Free energy of the Ising antiferromagnet in a field on a two-dimensional net with coordination 3 and 5

The infinite net has sites A, B, C and D in each cell (x,y). The bonds are A–B(−1,0), A–C, A–C(0,−1), B–B(0,1), B–D, B–D(0,−1), C–D, D–D(0,1) and their translates, where a bare letter means cell 0. Each site has a spin + or −, and δᵢⱼ is 1 for equal spins and 0 otherwise, while uᵢ is 1 for + and 0 for −. The Boltzmann weight has a factor (1/2)^δᵢⱼ for each bond and 5^uᵢ for each site. Up to a shift of the energy's zero, that is H = −ΣJσᵢσⱼ − hΣσᵢ with βJ = −0.347 and βh = 0.805. Z sums these weights on a box of N sites with free boundaries. Bound p = lim (ln Z)/N, which is −βf per site.

Bounds are rounded outwards (lower ones down, upper ones up). Gaps and percentages come from the printed numbers.

Give the states +, − independent probabilities (7/10, 3/10) on A and C; (7/11, 4/11) on B and D. By Gibbs–Bogoliubov, p is at least any state's entropy plus its mean log weight, here 0.6332 + 1.1045 ln(1/2) + 0.6682 ln 5, so p ≥ 0.9430.

Order the sites by y, then x, then letter, and write the weight as a product of one factor W per site, which depends on that site and on a few earlier ones, its shield. Summing over the last site turns its W into a number R(shield), and so on backwards, so each site multiplies Z by between min R and max R. Moving a positive factor from some sites in one W to their translates in another leaves p unchanged, and can make R more even. Each site is numbered 0, and its shield 1, 2, … is the first k of its list, but always includes those before the semicolon, with which it interacts.
A: B(−1,0), C(0,−1); D(0,−1), B(0,−1), D(−1,0), C(1,−1), D(1,−1), C(−1,0), B(1,−1), D(−2,0)
B: D(0,−1), B(0,−1); C(1,−1), A, D(1,−1), D(−1,0), B(−1,0), B(1,−1), C(2,−1), D(2,−1)
C: A; B, D(0,−1), D(−1,0), B(−1,0), D(1,−1), C(−1,0), C(1,−1), B(1,−1), D(−2,0)
D: C, B, D(0,−1); D(−1,0), D(1,−1), B(−1,0), C(1,−1), B(1,−1), C(2,−1), C(−1,0)

With nothing moved, only the sites that interact with site 0 matter.
A: W = (1/2)^(δ₀₁ + δ₀₂) · 5^u₀, so R(++) = 5/4 + 1 = 9/4, R(+−) = R(−+) = 5/2 + 1/2 = 3, R(−−) = 5 + 1/4 = 21/4.
B: W = (1/2)^(δ₀₁ + δ₀₂) · 5^u₀, so R(++) = 5/4 + 1 = 9/4, R(+−) = R(−+) = 5/2 + 1/2 = 3, R(−−) = 5 + 1/4 = 21/4.
C: W = (1/2)^δ₀₁ · 5^u₀, so R(+) = 5/2 + 1 = 7/2, R(−) = 5 + 1/2 = 11/2.
D: W = (1/2)^(δ₀₁ + δ₀₂ + δ₀₃) · 5^u₀, so R(+++) = 5/8 + 1 = 13/8, R(++−) = R(+−+) = R(−++) = 5/4 + 1/2 = 7/4, R(+−−) = R(−+−) = R(−−+) = 5/2 + 1/4 = 11/4, R(−−−) = 5 + 1/8 = 41/8.
Hence 9/4 × 9/4 × 7/2 × 13/8 ≤ e^(4p) ≤ 21/4 × 21/4 × 11/2 × 41/8, and 0.840 ≤ p ≤ 1.664.

At k = 1, move factors from 1,2 of B to 0,2 of D; 1 of A to 0 of B; 2 of A to 0 of C; 2 of B to 0 of B; 1 of B to 0 of D; 1 of C to 0 of A; 1 of D to 0 of C and 3 of D to 0 of D.
A: W = (1/2)^(δ₀₁ + δ₀₂) · 5^u₀ · (10/7)^(u₁ + u₂) · (3/4)^u₀, so R(++) = 375/196 + 100/49 = 775/196, R(+−) = R(−+) = 75/28 + 5/7 = 95/28, R(−−) = 15/4 + 1/4 = 4.
B: W = (1/2)^(δ₀₁ + δ₀₂) · 5^u₀ · (5/6)^δ₁₂ · (7/10)^u₀ · (3/4)^(u₀ − u₁ − u₂), so R(++) = 35/36 + 40/27 = 265/108, R(+−) = R(−+) = 7/4 + 2/3 = 29/12, R(−−) = 35/16 + 5/24 = 115/48.
C: W = (1/2)^δ₀₁ · 5^u₀ · (7/10)^u₀ · (4/3)^u₁ · (5/7)^u₀, and R = 5/3 + 4/3 = 3 always.
D: W = (1/2)^(δ₀₁ + δ₀₂ + δ₀₃) · 5^u₀ · (6/5)^δ₀₂ · (3/4)^u₀ · (7/5)^(−u₀ + u₁ + u₃), so R(+++) = 0.788 + 1.960 = 2.748, R(++−) = R(−++) = 1.125 + 0.700 = 1.825, R(+−+) = 1.313 + 1.176 = 2.489, R(+−−) = R(−−+) = 1.875 + 0.420 = 2.295, R(−+−) = 1.607 + 0.250 = 1.857, R(−−−) = 2.679 + 0.150 = 2.829.
Hence, rounding outwards, 95/28 × 115/48 × 3 × 1.825 ≤ e^(4p) ≤ 4 × 265/108 × 3 × 2.829, and 0.948 ≤ p ≤ 1.106.

Next, arbitrary moved factors are optimized for each side separately, the lower one by a local search. The upper bound is then the Markov entropy decomposition, which replaces the entropy per site by that of a site given its shield. Gaps are relative to Δ = p − 0.8047, the gain over uniformly random states, which is 0.219 at the midpoint of the best bounds.
k | shield states | p ≥ | p ≤ | gap/Δ | time
1 | 18 | 0.995 | 1.059 | 29% | 0.2 s
2 | 20 | 0.999 | 1.059 | 27% | 0.2 s
3 | 32 | 1.016 | 1.034 | 8.2% | 0.2 s
4 | 64 | 1.018 | 1.030 | 5.5% | 0.3 s
6 | 256 | 1.0233 | 1.0247 | 0.64% | 0.6 s
8 | 1,024 | 1.02391 | 1.02406 | 0.068% | 3 s
10 | 4,096 | 1.023960 | 1.023997 | 0.017% | 39 s

The Bethe approximation, 1.0358, lies 5.4% of Δ above the best upper bound. At k = 6, the upper bound is 1.664 with nothing moved, 1.1306 with one-site factors, 1.0273 with pairs and 1.0247 with triples, as with all factors.

The local distribution that attains the k = 10 upper bound has, uncertified, ⟨δᵢⱼ⟩ = 0.430 and ⟨uᵢ⟩ = 0.646, against 0.552 and 0.668 in the product state. With the weight 5^(uᵢ) changed to w^(uᵢ), the bounds on p are these.
w | product state ≥ | k = 6 ≥ | k = 6 ≤
2 | 0.372 | 0.4689 | 0.4713
3 | 0.614 | 0.7047 | 0.7067
4 | 0.795 | 0.8812 | 0.8828
5 | 0.943 | 1.0233 | 1.0247
6 | 1.066 | 1.1428 | 1.1440
8 | 1.268 | 1.33762 | 1.33840
15 | 1.737 | 1.78971 | 1.79000